A ladder of bounds on the lowest ¹A₁, ³A₁ and ³B₂ levels of HeH₃³⁺ (triangle with a tail, R = 1.5 bohr)

Two electrons move in the continuum around fixed nuclei: H(1), H(2) and He form an equilateral triangle of side R, and H(3) is a distance R beyond He, on the line from the triangle's centre, where R = 1.5. In atomic units Ĥ = h₁ + h₂ + 1/r₁₂, with h = −∇²/2 − 1/r_H(1) − 1/r_H(2) − 2/r_He − 1/r_H(3). Energies omit the nuclear repulsion, 1/1.5 + 3·2/1.5 + 2·1/2.898 ≈ 5.357. The point group is C2v, with H(1) at (0, 0.75, −1.08), H(2) at (0, −0.75, −1.08), He at (0, 0, 0.22) and H(3) at (0, 0, 1.72). In each of the sectors ¹A₁ (totally symmetric), ³A₁ and ³B₂ (transforming like y), the levels are E₀ ≤ E₁ ≤ …, with each multiplet counted once. Enclose E₀.

Bounds are rounded outwards (lower ones and ρ down, upper ones up). Percentage gaps come from the printed numbers.

The simplest bound unites the centres. With the hydrogen-like g_A = −∇²/2 − 5/r_A, h = (1/5)g_H(1) + (1/5)g_H(2) + (2/5)g_He + (1/5)g_H(3), so dropping the repulsion and filling each g's shells gives at least −25 for singlets (1s²) and −15.625 for triplets (1s 2s). The states of h below −0.58 are counted by the eigenvalues above 1 of its Birman–Schwinger kernel. Expanding that in 2024 Sturmians, with a bound on the rest, shows that eigenvalue number 31 is at most 0.965, so there are only 30: 13×a₁ + 7×b₂ + 7×b₁ + 3×a₂. Gaussian orbitals |i⟩ approximate those, and b₂ + 3×a₁ + 2×b₁ more allow for correlation. Bounds on their residuals prove h ≥ Σ eᵢ|i⟩⟨i| − 0.58(1 − P), where P projects on all 36. These are the main ones used below, with their radius about the centre of charge, their mean inverse distance from each kind of centre (which shows where they sit) and their e:

orbital | √⟨r²⟩ | ⟨1/r_H(1)⟩ | ⟨1/r_He⟩ | ⟨1/r_H(3)⟩ | e
1a₁ | 0.867 | 0.72 | 1.98 | 0.64 | −4.026
2a₁ | 1.56 | 0.92 | 0.82 | 0.62 | −2.620
1b₂ | 1.67 | 0.83 | 0.71 | 0.42 | −2.174
3a₁ | 2.03 | 0.49 | 0.85 | 1.03 | −2.024
2b₂ | 2.3 | 0.57 | 0.55 | 0.52 | −1.443
4a₁ | 2.4 | 0.48 | 0.52 | 0.51 | −1.424
5a₁ | 3.1 | 0.48 | 0.45 | 0.33 | −1.221
3b₂ | 3.5 | 0.38 | 0.40 | 0.29 | −1.072
4b₂ | 3.6 | 0.36 | 0.35 | 0.38 | −0.851

¹A₁ has 16·17/2 (a₁⊗a₁) + 8·9/2 (b₂⊗b₂) + 9·10/2 (b₁⊗b₁) + 3·4/2 (a₂⊗a₂) = 223 configurations. ³A₁ has 16·15/2 (a₁⊗a₁) + 8·7/2 (b₂⊗b₂) + 9·8/2 (b₁⊗b₁) + 3·2/2 (a₂⊗a₂) = 187 configurations. ³B₂ has 16·8 (a₁⊗b₂) + 9·3 (b₁⊗a₂) = 155 configurations. Without repulsion a configuration has its bare energy, the sum of its e. A state with an electron outside P is only known to lie above −4.026 − 0.58 = −4.606, a ceiling on every bound from these orbitals. Bazley's projection restores part of the repulsion: by Cauchy–Schwarz, 1/r₁₂ is at least the operator that is (Q r₁₂ Q)⁻¹ on a set Q of configurations and 0 elsewhere, so that replacement lowers every level.

Alone in Q, a configuration is lifted by 1/⟨r₁₂⟩, which is less than its true ⟨1/r₁₂⟩, while the others stay at their bare energies. The lowest few are:

sector | configuration | bare | ⟨r₁₂⟩ | bare + 1/⟨r₁₂⟩ | ⟨1/r₁₂⟩
¹A₁ | (1a₁)² | −4.026 − 4.026 = −8.052 | 1.092 | −7.14 | 1.24
¹A₁ | 1a₁ 2a₁ | −4.026 − 2.620 = −6.646 | 1.514 | −5.99 | 0.867
¹A₁ | 1a₁ 3a₁ | −4.026 − 2.024 = −6.050 | 1.951 | −5.54 | 0.756
¹A₁ | 1a₁ 4a₁ | −4.026 − 1.424 = −5.450 | 2.390 | −5.03 | 0.515
³A₁ | 1a₁ 2a₁ | −4.026 − 2.620 = −6.646 | 1.849 | −6.11 | 0.623
³A₁ | 1a₁ 3a₁ | −4.026 − 2.024 = −6.050 | 2.040 | −5.56 | 0.563
³A₁ | 1a₁ 4a₁ | −4.026 − 1.424 = −5.450 | 2.408 | −5.03 | 0.481
³A₁ | 1a₁ 5a₁ | −4.026 − 1.221 = −5.247 | 3.092 | −4.92 | 0.395
³B₂ | 1a₁ 1b₂ | −4.026 − 2.174 = −6.200 | 1.879 | −5.67 | 0.617
³B₂ | 1a₁ 2b₂ | −4.026 − 1.443 = −5.469 | 2.259 | −5.03 | 0.517
³B₂ | 1a₁ 3b₂ | −4.026 − 1.072 = −5.098 | 3.398 | −4.80 | 0.362
³B₂ | 1a₁ 4b₂ | −4.026 − 0.851 = −4.877 | 3.436 | −4.59 | 0.342

With Q made of all configurations of the lowest orbitals (29 s in all), each sector's first two levels are bounded as follows:

orbitals | size of Q in ¹A₁ | E₀ ≥ | E₁ ≥ | size of Q in ³A₁ | E₀ ≥ | E₁ ≥ | size of Q in ³B₂ | E₀ ≥ | E₁ ≥
1 | 1 | −7.136 | −6.646 | 0 | −6.646 | −6.050 | 0 | −6.200 | −5.469
2 | 3 | −7.123 | −6.050 | 1 | −6.106 | −6.050 | 0 | −6.200 | −5.469
3 | 4 | −7.118 | −6.050 | 1 | −6.106 | −6.050 | 2 | −5.668 | −5.469
4 | 7 | −7.084 | −5.967 | 3 | −6.092 | −5.558 | 3 | −5.662 | −5.469
6 | 10 | −7.081 | −5.964 | 4 | −6.091 | −5.558 | 6 | −5.659 | −5.098
9 | 21 | −7.075 | −5.939 | 12 | −6.080 | −5.555 | 10 | −5.656 | −5.098
13 | 34 | −7.071 | −5.937 | 21 | −6.079 | −5.554 | 21 | −5.644 | −5.023
30 | 153 | −7.059 | −5.928 | 123 | −6.073 | −5.540 | 112 | −5.639 | −5.012
33 | 183 | −7.053 | −5.920 | 150 | −6.070 | −5.538 | 136 | −5.635 | −5.005
36 | 223 | −7.014 | −5.898 | 187 | −6.059 | −5.523 | 155 | −5.632 | −5.004

For a normalized ψ of K symmetrized correlated Gaussians, λ = ⟨Ĥ⟩ is an upper bound and r = (Ĥ − λ)ψ is the residual. If λ < ρ ≤ E₁, then (Ĥ − E₀)(Ĥ − ρ) ≥ 0, which gives Temple's E₀ ≥ λ − ‖r‖²/(ρ − λ). Even with half its kinetic energy, h is certified to stay above −6.4. So with T the electrons' kinetic energy and any s > 0, Ĥ + c ≥ (T + s)/2 for c = 12.8 + s/2. Dividing the product by Ĥ + c discounts the residual's short wavelengths, and gives the weighted bound E₀ ≥ λ − μ(ρ + c)/(ρ − λ) for a certified μ ≥ 2⟨r|(T + s)⁻¹|r⟩. Both norms are rounded up far enough to cover the rounding of λ.

¹A₁ has ρ = −5.898, s = 2 and c = 13.8:

K | λ | ‖r‖² | μ | Temple's bound | weighted bound | seconds
4 | −6.882 | 4.84 | 0.118 | −11.81 | −7.830 | 0.09
8 | −6.920 | 3.60 | 0.0511 | −10.45 | −7.316 | 0.2
16 | −6.9407 | 2.13 | 0.0125 | −8.99 | −7.0355 | 0.4
32 | −6.9448 | 0.957 | 0.00223 | −7.860 | −6.9617 | 1.2
64 | −6.94563 | 0.378 | 0.000303 | −7.307 | −6.94792 | 3.2
128 | −6.945734 | 0.176 | 2.82×10⁻⁵ | −7.114 | −6.945947 | 11
256 | −6.9457422 | 0.0666 | 3.83×10⁻⁶ | −7.0094 | −6.9457711 | 44

In the last row ρ − λ = 1.0477422, so the weighted bound subtracts 3.83×10⁻⁶·7.902/1.0477422 ≤ 0.0000289.

³A₁ has ρ = −5.523, s = 2 and c = 13.8:

K | λ | ‖r‖² | μ | Temple's bound | weighted bound | seconds
4 | −5.931 | 5.05 | 0.177 | −18.4 | −9.522 | 0.09
8 | −6.010 | 3.62 | 0.0692 | −13.45 | −7.187 | 0.2
16 | −6.035 | 2.05 | 0.0179 | −10.04 | −6.325 | 0.4
32 | −6.0429 | 0.961 | 0.00351 | −7.90 | −6.0988 | 1.1
64 | −6.04411 | 0.436 | 0.000497 | −6.881 | −6.05201 | 3.2
128 | −6.044290 | 0.185 | 5.66×10⁻⁵ | −6.400 | −6.045189 | 12
256 | −6.044309 | 0.0777 | 7.21×10⁻⁶ | −6.194 | −6.044424 | 52

In the last row ρ − λ = 0.521309, so the weighted bound subtracts 7.21×10⁻⁶·8.277/0.521309 ≤ 0.000115.

³B₂ has ρ = −5.004, s = 2 and c = 13.8:

K | λ | ‖r‖² | μ | Temple's bound | weighted bound | seconds
4 | −5.545 | 3.44 | 0.102 | −11.91 | −7.204 | 0.1
8 | −5.587 | 2.93 | 0.0469 | −10.62 | −6.295 | 0.3
16 | −5.603 | 1.47 | 0.0121 | −8.06 | −5.781 | 0.5
32 | −5.6080 | 0.691 | 0.00289 | −6.76 | −5.6501 | 1.2
64 | −5.60908 | 0.388 | 0.000439 | −6.251 | −5.61547 | 4.3
128 | −5.609235 | 0.141 | 6.70×10⁻⁵ | −5.843 | −5.610209 | 14
256 | −5.609258 | 0.0713 | 1.15×10⁻⁵ | −5.728 | −5.609426 | 48

In the last row ρ − λ = 0.605258, so the weighted bound subtracts 1.15×10⁻⁵·8.796/0.605258 ≤ 0.000168.

Here are the lower bounds together. In brackets is each one's gap to the best upper bound, relative to the ionization energy (the ion's ground energy, from a separate trial function, less this level's upper bound: −4.024 + 6.945 = 2.921 for ¹A₁, −4.024 + 6.044 = 2.020 for ³A₁, −4.024 + 5.609 = 1.585 for ³B₂).

method | ¹A₁ | ³A₁ | ³B₂
united centres | −25 (618%) | −15.625 (474%) | −15.625 (632%)
bare | −8.052 (38%) | −6.646 (30%) | −6.200 (37%)
Bazley, one configuration | −7.136 (6.5%) | −6.106 (3.1%) | −5.668 (3.7%)
Bazley, 36 orbitals | −7.014 (2.3%) | −6.059 (0.73%) | −5.632 (1.4%)
Temple | −7.0094 (2.2%) | −6.194 (7.4%) | −5.728 (7.5%)
weighted | −6.9457711 (0.00099%) | −6.044424 (0.0057%) | −5.609426 (0.011%)
E₀ ∈ | [−6.9457711, −6.9457422] | [−6.044424, −6.044309] | [−5.609426, −5.609258]

³A₁ − ¹A₁ is in [0.9013182, 0.9014621], and the first row whose bound on ³A₁ proves that order is "bare". ³B₂ − ¹A₁ is in [1.3363162, 1.3365131], and the first row whose bound on ³B₂ proves that order is "bare". Adding at least 5.356 for the centres puts ¹A₁ above −1.590, at least 1.257 above separated ground-state He + H⁺ + H⁺ + H⁺ (at most −(2 − 5/16)² ≤ −2.847, by a screened 1s² trial function). Adding at least 5.356 for the centres puts ³A₁ above −0.689, at least 1.811 above separated ground-state He⁺ + H + H⁺ + H⁺ (−2 − 1/2 = −2.5). The lowest triplet is ³A₁, as the same methods give ³B₂ ≥ −5.609426, ³B₁ ≥ −5.394 and ³A₂ ≥ −4.812. The last trial functions have these means, which are not bounds (Σ runs over the electrons, and equivalent centres are averaged):

state | kinetic energy | r₁₂ | 1/r₁₂ | Σ1/r_H(1) | Σ1/r_He | Σ1/r_H(3)
¹A₁ | 3.121 | 1.34 | 0.976 | 1.487 | 3.404 | 1.261
³A₁ | 3.200 | 1.99 | 0.574 | 1.612 | 2.661 | 1.273
³B₂ | 3.046 | 2.06 | 0.559 | 1.517 | 2.565 | 1.049